Ground-state bootstrap of an anharmonic well in a magnetic field

A spinless particle of unit mass and charge moves in ℝ², with ħ = 1, in a uniform field B = 1 across the plane. H = ½(p − A)² + V, with A = ½B(−y, x) and
  V = −0.25(x² + y²) + (x² + y²)² + x²y² + x².
Bound the ground energy E₀ on both sides.

Bounds, including those on V and trial energies, are rounded outwards (lower ones down, upper ones up). Widths, growth factors and percentages come from the printed numbers, and keep two significant digits.

Expanded,
  H = 0.5p_x² + 0.5p_y² − 0.5xp_y + 0.5yp_x + x⁴ + 3x²y² + y⁴ + 0.875x² − 0.125y².
Means are averaged over the symmetries (x, y) → (−x, −y); y → −y with complex conjugation. The equations of motion are
  i[H, x] = p_x + 0.5y
  i[H, y] = p_y − 0.5x
  i[H, p_x] = 0.5p_y − 4x³ − 6xy² − 1.75x
  i[H, p_y] = −0.5p_x − 6x²y − 4y³ + 0.25y
and stationarity gives
  O = xy: ⟨xp_y⟩ + ⟨yp_x⟩ − 0.5⟨x²⟩ + 0.5⟨y²⟩ = 0
  O = xp_x: ⟨p_x²⟩ + 0.5⟨xp_y⟩ + 0.5⟨yp_x⟩ − 4⟨x⁴⟩ − 6⟨x²y²⟩ − 1.75⟨x²⟩ = 0
  O = yp_y: ⟨p_y²⟩ − 0.5⟨xp_y⟩ − 0.5⟨yp_x⟩ − 6⟨x²y²⟩ − 4⟨y⁴⟩ + 0.25⟨y²⟩ = 0
No operator lowers the ground energy, so ⟨O†[H, O]⟩ ≥ 0:
  O = x − iy: −⟨xp_y⟩ + ⟨yp_x⟩ + 0.5⟨x²⟩ + 0.5⟨y²⟩ + 1 ≥ 0
  O = p_x + ip_y: −0.5⟨p_x²⟩ − 0.5⟨p_y²⟩ + 4⟨x³p_y⟩ − 6⟨x²yp_x⟩ + 6⟨xy²p_y⟩ − 4⟨y³p_x⟩ + 1.75⟨xp_y⟩ + 0.25⟨yp_x⟩ + 9⟨x²⟩ + 9⟨y²⟩ + 0.75 ≥ 0
  O = p_x − ip_y: 0.5⟨p_x²⟩ + 0.5⟨p_y²⟩ − 4⟨x³p_y⟩ + 6⟨x²yp_x⟩ − 6⟨xy²p_y⟩ + 4⟨y³p_x⟩ − 1.75⟨xp_y⟩ − 0.25⟨yp_x⟩ + 9⟨x²⟩ + 9⟨y²⟩ + 0.75 ≥ 0
  O = p_x − ix: −⟨p_x²⟩ + 0.5⟨xp_y⟩ − 0.5⟨yp_x⟩ − 4⟨x⁴⟩ − 6⟨x²y²⟩ + 4.25⟨x²⟩ + 3⟨y²⟩ + 1.375 ≥ 0
  O = p_y − iy: −⟨p_y²⟩ + 0.5⟨xp_y⟩ − 0.5⟨yp_x⟩ − 6⟨x²y²⟩ − 4⟨y⁴⟩ + 3⟨x²⟩ + 6.25⟨y²⟩ + 0.375 ≥ 0
Products of x and p are Weyl-ordered.

The lowest Landau level and V ≥ −0.016, which a sum of squares proves, give E₀ ≥ 0.484. With mixed moments, H equals 1.36 + 1.022x²y² + Σ v†Gv, where the positive pivots of G's Gaussian elimination show that it is a sum of squares:
  v = (y², x², 1), G = [1, 0.989, −0.5925; 0.989, 1, −0.5925; −0.5925, −0.5925, 0.375], pivots ≈ 1.0, 0.022, 0.022
    v†Gv = x⁴ + 1.978x²y² + y⁴ − 1.185x² − 1.185y² + 0.375
  v = (p_y, ip_x, iy, x), G = [0.5, −0.144, −0.725, −0.25; −0.144, 0.5, 0.25, 1.01; −0.725, 0.25, 1.06, 0.448; −0.25, 1.01, 0.448, 2.06], pivots ≈ 0.50, 0.46, 0.0050, 0.016
    v†Gv = 0.5p_x² + 0.5p_y² − 0.5xp_y + 0.5yp_x + 2.06x² + 1.06y² − 1.735
So E₀ ≥ 1.36.

By themselves, squares O†O with O above weight 2 add nothing, since their leading terms can't cancel. They count in the rows that impose both ⟨O†O⟩ ≥ 0 and ⟨O†[H, O]⟩ ≥ 0. The weights are 1 for x and y and 2 for each momentum. The table has the least and greatest ⟨H⟩ that the constraints allow, for all O up to a weight, from exactly checked semidefinite duals. The width between them is relative to E₀ − min V ≈ 1.72.

constraints | free moments | lower | upper | width | seconds
squares only | 9 | 1.38 | none | — | 0.02
both, weight 2 | 7 | 1.38 | 2.18 | 0.47 | 0.04
both, weight 3 | 15 | 1.7014 | 1.737 | 0.021 | 0.06
both, weight 4 | 24 | 1.703925 | 1.70431 | 2.2×10⁻⁴ | 0.1
both, weight 5 | 39 | 1.70393711 | 1.70393753 | 2.4×10⁻⁷ | 0.6

A trial state with 46 oscillator states a mode gives E₀ ≤ 1.70393714. With constraints left out at weight 4, each bound's distance from the opposite end of the best interval, [1.70393711, 1.70393714], grows by the factor in brackets:

restriction | lower | upper
momenta appear in no product | 1.6946 (×770) | 2.14 (×1200)
no product of two momenta | 1.703844 (×7.7) | 1.70439 (×1.2)
no O above weight 2 mixes variables | 1.6940 (×820) | 1.740 (×97)
⟨O†[H, O]⟩ ≥ 0 only to weight 3, stationarity kept | 1.7014 (×210) | 1.737 (×89)
⟨O†O⟩ only to weight 3 | 1.7020 (×160) | 1.7114 (×20)

With ⟨H⟩ at most the trial state's energy, the constraints bound other means, beside uncertified values.

mean of | certified at weight 4 | an optimum with squares only
L = xp_y − yp_x | [0.002706, 0.002734] | 0.0096
x² + y² | [0.47285, 0.47292] | 0.59
x² − y² | [−0.04969, −0.04957] | −0.11
(x² + y²)² | [0.41657, 0.41663] | 0.35

The trial states (x + iy)ᵐ exp(−(x² + y²)/4v) have energies
  m = 0: 0.25/v + 0.75v + 9v² ≤ 1.736 at v = 0.23
  m = 1: 0.5/v − 0.5 + 1.5v + 27v² ≤ 3.380 at v = 0.2
At B = 0, weight 4 and a trial state put the ground energy in [1.644890, 1.644904], so the diamagnetic shift is in [0.0590331, 0.0590472]. Keeping the zero-field state adds B²⟨x² + y²⟩/8 ≈ 0.06032, which is 2.2% above the shift's upper bound. In other fields, at weight 4:

B | E₀ | ⟨xp_y − yp_x⟩
0.5 | [1.65976, 1.66022] | [0.0012, 0.0015]
1.5 | [1.77605, 1.77634] | [0.0040, 0.0042]
2 | [1.87411, 1.87432] | [0.0054, 0.0056]